A lower bound worked in full for ClSC with C–S–Cl at 180°, (3e, 3o)

The model geometry is Cs, with these bond lengths in Å: C–S 1.56; S–Cl 2.35. Angle: Cl–S–C 114°. From there the angle C–S–Cl is set to 180°. H is the Coulomb Hamiltonian of 3 electrons in the 3 natural orbitals of a ²A′ CASSCF/cc-pVDZ solution, with 18 inner orbitals (15 a′, 3 a″) kept full.

Orbitals (Cs labels; main atomic weights):
1 (a″): π(C–S); S 3p 66%, C 2p 32%
2 (a′): σ*(S–Cl); Cl 3p 83%, S 3s 9%
3 (a″): π*(C–S); C 2p 64%, S 3p 31%

With E_pq = Σ_σ a†_pσ a_qσ, and leaving out the constant energy of the nuclei and inner orbitals, H = Σ h_pq E_pq + ½ Σ (pq|rs)(E_pq E_rs − δ_qr E_ps). The integrals below, rounded to whole millihartrees (mEh), define this finite model, whose lower bounds say nothing about the continuum. Those not related to them by permutation symmetry are zero.
h₁₁ = −1114, h₂₂ = −930, h₃₃ = −825, h₁₃ = 64
(11|11) = 424, (22|22) = 466, (33|33) = 449, (11|22) = 224, (11|33) = 410, (22|33) = 219
(12|12) = 7, (13|13) = 116, (23|23) = 8
(11|13) = −13, (12|23) = −5, (13|22) = −42, (13|33) = 39

Enclose its lowest doublet energy E by a trial state and a certificate short enough to check.

Energy bounds are rounded outwards (lower ones down, upper ones up), and floors on eigenvalues and the certificate's constant are rounded down. Gaps come from the printed energies.

The determinant Φ with occupations |210⟩ has E₀ = 2h₁₁ + h₂₂ + (11|11) + 2(11|22) − (12|12) = −2293. These orthogonal functions have its spin:
E₃₁²Φ/2, with coupling to Φ (13|13) = 116, lies −2h₁₁ + 2h₃₃ − (11|11) + (33|33) − 2(11|22) + 2(22|33) + (12|12) − (23|23) = 592 above it
On Φ and these, H − E₀ has the lower triangle [0; 116, 592]. The coefficients 1, −0.19 give E ≤ −2293 − 22.7088/1.0361 ≤ −2314.91. Full CI, which is numerically exact, gives E ≤ −2315.187, so the correlation energy E₀ − E is 22.187 mEh.

On 3 electrons, H is a sum over pairs of K = (h + h′)/2 + v, where h and h′ act on the pair's two electrons and v is their repulsion. A doublet has on average 1.5 singlet and 1.5 triplet pairs. Each costs at least K's lowest eigenvalue for its spin (the D condition). The normalized pair 11 has 2×(−1114)/2 + 424 = −690.0, and 12 has (−1114 − 930)/2 + 224 ± 7. Here are K's blocks, as rounded lower triangles, each with a floor on its eigenvalues that was proved by exact elimination.
Singlet 11, 13, 22, 33: [−690.0; 26.9, −443.5; 7.0, −7.1, −464.0; 116.0, 100.4, 8.0, −376.0] ≥ −728.4
Singlet 12, 23: [−791.0; −15.0, −650.5] ≥ −792.6
Triplet 12, 23: [−805.0; 5.0, −666.5] ≥ −805.2
Triplet 13: −675.5
So E ≥ −1.5×792.6 − 1.5×805.2 = −2396.7, a gap of 367% of the correlation energy.

Holes give the Q condition. The full shell has the Fock elements F₁₁ = −1114 + 424 + 2×224 − 7 + 2×410 − 116 = 455, F₂₂ = −930 + 466 + 2×224 − 7 + 2×219 − 8 = 407, F₃₃ = −825 + 449 + 2×410 − 116 + 2×219 − 8 = 758 and F₁₃ = 11, and the energy tr(h + F) = −1249. Its 3 holes have −F for h and the same repulsion, and form 1.5 singlet and 1.5 triplet pairs.
Singlet 11, 13, 22, 33: [−31.0; −26.2, −80.5; 7.0, −7.1, 59.0; 116.0, 47.4, 8.0, −309.0] ≥ −361.4
Singlet 12, 23: [−200.0; −52.5, −355.5] ≥ −371.6
Triplet 12, 23: [−214.0; 42.5, −371.5] ≥ −382.3
Triplet 13: −312.5
So E ≥ −1249 − 1.5×371.6 − 1.5×382.3 ≥ −2379.9, a gap of 292%.

Subtracting squares first does better. Let γ_pq = ⟨E_pq⟩ and Γ_pq,rs = Σ_στ ⟨a†_pσ a†_qτ a_sτ a_rσ⟩ = Γ_qp,sr = Γ_rs,pq in a real state, so that ⟨H⟩ = Σ h_pq γ_pq + ½ Σ (pr|qs) Γ_pq,rs. ‖B‖² is ⟨B†B⟩ summed over any spin components, P†_pq = a†_p↑a†_q↓ + a†_q↑a†_p↓ (one term if p = q), and σ_pq = a†_p σ a_q with Pauli's matrices.
s₁ = ‖P†₂₂ + 0.02P†₁₁‖² = 1.0004 − 0.0004γ₁₁ − γ₂₂ + 0.0002Γ₁₁,₁₁ + 0.5Γ₂₂,₂₂ + 0.02Γ₁₁,₂₂
s₂ = ‖σ₁₃ − 0.19σ₃₁ + 0.03σ₂₂‖² = 0.1083γ₁₁ + 0.0027γ₂₂ + 3γ₃₃ − 2.0722Γ₁₃,₁₃ − 1.0361Γ₁₃,₃₁ − 0.0027Γ₂₂,₂₂ + 1.14Γ₁₁,₃₃ − 0.0972Γ₁₂,₂₃ − 0.0486Γ₁₂,₃₂
s₃ = ‖P†₁₃ + 0.16P†₁₁ + 0.03P†₃₃‖² = 2.0265 − 1.0256γ₁₁ − 1.0009γ₃₃ − 0.38γ₁₃ + 0.0128Γ₁₁,₁₁ + Γ₁₃,₁₃ + Γ₁₃,₃₁ + 0.00045Γ₃₃,₃₃ + 0.32Γ₁₁,₁₃ + 0.0048Γ₁₁,₃₃ + 0.06Γ₁₃,₃₃
s₄ = ‖P†₁₁ + 0.19P†₃₃ − 0.17P†₁₃‖² = 1.0939 − 1.0289γ₁₁ − 0.065γ₃₃ + 0.4046γ₁₃ + 0.5Γ₁₁,₁₁ + 0.0289Γ₁₃,₁₃ + 0.0289Γ₁₃,₃₁ + 0.01805Γ₃₃,₃₃ − 0.34Γ₁₁,₁₃ + 0.19Γ₁₁,₃₃ − 0.0646Γ₁₃,₃₃

In ⟨H⟩ − 264.7s₁ − 90.7s₂ − 88.9s₃ − 11.7s₄, these coefficients change:
constant: −1.0004×264.7 − 2.0265×88.9 − 1.0939×11.7 ≥ −457.77
γ₁₁: −1114 + 0.0004×264.7 − 0.1083×90.7 + 1.0256×88.9 + 1.0289×11.7 ≈ −1020.5
γ₂₂: −930 + 264.7 − 0.0027×90.7 ≈ −665.54
γ₃₃: −825 − 3×90.7 + 1.0009×88.9 + 0.065×11.7 ≈ −1007.36
γ₁₃: 128 + 0.38×88.9 − 0.4046×11.7 ≈ 157.05
Γ₁₁,₁₁: 212 − 0.0002×264.7 − 0.0128×88.9 − 0.5×11.7 ≈ 204.96
Γ₁₃,₁₃: 410 + 2.0722×90.7 − 88.9 − 0.0289×11.7 ≈ 508.71
Γ₁₃,₃₁: 116 + 1.0361×90.7 − 88.9 − 0.0289×11.7 ≈ 120.74
Γ₂₂,₂₂: 233 − 0.5×264.7 + 0.0027×90.7 ≈ 100.89
Γ₃₃,₃₃: 224.5 − 0.00045×88.9 − 0.01805×11.7 ≈ 224.25
Γ₁₁,₁₃: −26 − 0.32×88.9 + 0.34×11.7 = −50.47
Γ₁₁,₂₂: 7 − 0.02×264.7 ≈ 1.71
Γ₁₁,₃₃: 116 − 1.14×90.7 − 0.0048×88.9 − 0.19×11.7 ≈ 9.95
Γ₁₂,₂₃: −10 + 0.0972×90.7 ≈ −1.18
Γ₁₂,₃₂: −84 + 0.0486×90.7 ≈ −79.59
Γ₁₃,₃₃: 78 − 0.06×88.9 + 0.0646×11.7 ≈ 73.42
Sharing each, unrounded, among its equal moments gives new integrals, and a new K.
Singlet 11, 13, 22, 33: [−610.58; 19.84, −384.48; 1.71, −7.07, −463.76; 9.95, 107.44, 8.00, −558.86] ≥ −612.44
Singlet 12, 23: [−612.02; −1.13, −609.45] ≥ −612.45
Triplet 12, 23: [−626.02; −0.06, −625.45] ≥ −626.03
Triplet 13: at least −625.96
So E ≥ −457.77 − 1.5×612.45 − 1.5×626.03 = −2315.49, a gap of 1.4%, and with the short trial state −2315.49 ≤ E ≤ −2314.91.

What each square buys, with the weights optimized afresh each time:
square | E ≥ with those up to it | E ≥ with all but it
s₁ | −2332.5 | −2350.2
s₂ | −2321.8 | −2323.5
s₃ | −2317.2 | −2321.8
s₄ | −2315.5 | −2317.2

A semidefinite program over all squares of aa, a†a† and a†a (DQG) certifies −2315.231 (a gap of 0.20%, in 0.04 s). Adding T1 and T2′, the sums of two squares of cubic operators whose three-electron terms cancel, gives −2315.188 (exact but for rounding).